Free energy of the three-species Widom–Rowlinson gas on the edge-decorated cubic lattice

The infinite edge-decorated cubic lattice has sites A, B, C and D in each cell (x,y,z). The bonds are A–C, A–C(0,0,−1), B–C, B–C(−1,0,0), C–D, C–D(0,−1,0) and their translates, where a bare letter means cell 0. Each site is empty (0, with n = 0) or holds a particle a, b or c (n = 1). cᵢⱼ is 1 for two particles of different species and otherwise 0. The Boltzmann weight has a factor (1 − cᵢⱼ) for each bond and (1/3)^nᵢ for each site. Z sums these weights on a box of N sites with free boundaries. Bound p = lim (ln Z)/N, which is −βf per site.

Bounds are rounded outwards (lower ones down, upper ones up), and the gaps between them come from the printed numbers.

Give the states 0, a, b, c independent probabilities (1/2, 1/6, 1/6, 1/6) on A, B and D; (1, 0, 0, 0) on C, which breaks no exclusion. By Gibbs–Bogoliubov, p is at least any state's entropy plus its mean log weight, here 0.9318 + (3/8) ln(1/3), so p ≥ 0.5198.

Order the sites by z, then y, then x, then letter, and write the weight as a product of one factor W per site, which depends on that site and on a few earlier ones, its shield. Summing over the last site turns its W into a number R(shield), and so on backwards, so each site multiplies Z by between min R and max R. Moving a positive factor from some sites in one W to their translates in another leaves p unchanged, and can make R more even. Each site is numbered 0, and its shield 1, 2, … is the first k of its list, but always includes those before the semicolon, with which it interacts.
A: C(0,0,−1); D(0,−1,0), C(−1,0,0), D(1,−1,0), C(0,1,−1), C(1,0,−1)
B: C(−1,0,0); A, D(0,−1,0), D(1,−1,0), C(0,1,−1), C(1,0,−1)
C: B, A, D(0,−1,0); D(1,−1,0), C(0,1,−1), C(1,0,−1)
D: C; C(0,1,−1), D(−1,0,0), C(0,2,−1), C(1,1,−1), C(−1,1,−1)
Shield states are listed up to permuting the species. States that break an exclusion within the shield cannot occur, and are left out.

With nothing moved, only the sites that interact with site 0 matter.
A: W = (1 − c₀₁) · (1/3)^n₀, so R(0) = 1 + 3×1/3 = 2, R(a) = 1 + 1/3 = 4/3.
B: W = (1 − c₀₁) · (1/3)^n₀, so R(0) = 1 + 3×1/3 = 2, R(a) = 1 + 1/3 = 4/3.
C: W = (1 − c₀₁)(1 − c₀₂)(1 − c₀₃) · (1/3)^n₀, so R(000) = 1 + 3×1/3 = 2, R(0ab) = R(a0b) = R(aab) = R(ab0) = R(aba) = R(abb) = R(abc) = 1, and otherwise R = 4/3.
D: W = (1 − c₀₁) · (1/3)^n₀, so R(0) = 1 + 3×1/3 = 2, R(a) = 1 + 1/3 = 4/3.
Hence 4/3 × 4/3 × 1 × 4/3 ≤ e^(4p) ≤ 2 × 2 × 2 × 2, and 0.215 ≤ p ≤ 0.694.

At k = 1, move factors from 1 of A to 0 of C; 1 of B to 0 of C; 2 of C to 0 of A; 1 of C to 0 of B; 3 of C to 0 of D and 1 of D to 0 of C.
A: W = (1 − c₀₁) · (1/3)^n₀ · (31/21)^n₁ · (17/18)^n₀, so R(0) = 1 + 3×0.3148 ≈ 1.944, R(a) = 1.476 + 0.465 = 1.941.
B: W = (1 − c₀₁) · (1/3)^n₀ · (31/21)^n₁ · (17/18)^n₀, so R(0) = 1 + 3×0.3148 ≈ 1.944, R(a) = 1.476 + 0.465 = 1.941.
C: W = (1 − c₀₁)(1 − c₀₂)(1 − c₀₃) · (1/3)^n₀ · (21/31)^(3n₀) · (18/17)^(n₁ + n₂ + n₃), so R(000) = 1 + 3×0.1036 ≈ 1.311, R(00a) = R(0a0) = R(a00) = 1.059 + 0.110 = 1.169, R(0aa) = R(a0a) = R(aa0) = 1.121 + 0.116 = 1.237, R(0ab) = R(a0b) = R(ab0) = 1.121, R(aaa) = 1.187 + 0.123 = 1.310, and otherwise R = 1.187.
D: W = (1 − c₀₁) · (1/3)^n₀ · (17/18)^n₀ · (31/21)^n₁, so R(0) = 1 + 3×0.3148 ≈ 1.944, R(a) = 1.476 + 0.465 = 1.941.
Hence, rounding outwards, 1.940 × 1.940 × 1.121 × 1.940 ≤ e^(4p) ≤ 1.945 × 1.945 × 1.311 × 1.945, and 0.525 ≤ p ≤ 0.567.

At k = 2, move factors from 1 of A to 0 of C; 1 of B to 0 of C; 2 of C to 0 of A; 1 of C to 0 of B; 3 of C to 0 of D; 1 of D to 0 of C and 2,3 of C to 0,2 of A.
A: W = (1 − c₀₁) · (1/3)^n₀ · (22/15)^n₁ · (11/12)^(c₀₂ + n₀ − n₀n₂), so R(00) = 1 + 3×11/36 = 23/12, R(0a) = 1 + 1/3 + 2×11/36 = 35/18, R(a0) = R(ab) = 22/15 + 121/270 = 517/270, R(aa) = 22/15 + 22/45 = 88/45.
B: W = (1 − c₀₁) · (1/3)^n₀ · (22/15)^n₁ · (11/12)^n₀, so R(00) = R(0a) = 1 + 3×11/36 = 23/12, R(a0) = R(aa) = R(ab) = 22/15 + 121/270 = 517/270.
C: W = (1 − c₀₁)(1 − c₀₂)(1 − c₀₃) · (1/3)^n₀ · (15/22)^(3n₀) · (12/11)^(c₂₃ + n₁ + n₂ − n₂n₃ + n₃), so R(000) = 1 + 3×0.1057 ≈ 1.317, R(0ab) = R(a0b) = R(ab0) = R(abb) = 1.190, R(a0a) = R(aa0) = R(aaa) = 1.190 + 0.126 = 1.316, R(aab) = R(aba) = R(abc) = 1.298, and otherwise R = 1.206.
D: W = (1 − c₀₁) · (1/3)^n₀ · (11/12)^n₀ · (22/15)^n₁, so R(00) = R(0a) = 1 + 3×11/36 = 23/12, R(a0) = R(aa) = R(ab) = 22/15 + 121/270 = 517/270.
Hence, rounding outwards, 517/270 × 517/270 × 1.190 × 517/270 ≤ e^(4p) ≤ 88/45 × 23/12 × 1.317 × 23/12, and 0.530 ≤ p ≤ 0.562.

Next, arbitrary moved factors are optimized for each side separately, the lower one by a local search. The upper bound is then the Markov entropy decomposition, which replaces the entropy per site by that of a site given its shield. Gaps are relative to Δ ≈ 0.542, the midpoint of the best bounds.
k | shield states | p ≥ | p ≤ | gap/Δ | time
1 | 21 | 0.533 | 0.567 | 6.3% | 0.2 s
2 | 30 | 0.537 | 0.553 | 3.0% | 0.3 s
3 | 60 | 0.54187 | 0.54280 | 0.17% | 0.3 s
4 | 204 | 0.54220 | 0.54259 | 0.072% | 0.5 s
5 | 748 | 0.54221 | 0.54243 | 0.041% | 1 s
6 | 2,860 | 0.542232 | 0.542266 | 0.0063% | 20 s

The Bethe approximation, 0.542246, is not excluded by the bounds. At k = 4, the upper bound is 0.694 with nothing moved, 0.5662 with one-site factors, 0.54539 with pairs, 0.54263 with triples and 0.54259 with four-site factors, as with all factors.

The local distribution that attains the k = 6 upper bound has, uncertified, ⟨nᵢ⟩ = 0.364, against 0.375 in the product state. With the weight (1/3)^(nᵢ) changed to w^(nᵢ), w = 50/153 gives p ≤ 0.535087 and w = 17/50 gives p ≤ 0.549518. As p is convex in ln w, with slope ⟨nᵢ⟩, chords to p ≥ 0.542232 prove 0.3608 ≤ ⟨nᵢ⟩ ≤ 0.3680, averaged over sites. For the entropy s = p − ⟨nᵢ⟩ ln(1/3) that means 0.9386 ≤ s ≤ 0.9466, out of ln 4 = 1.386.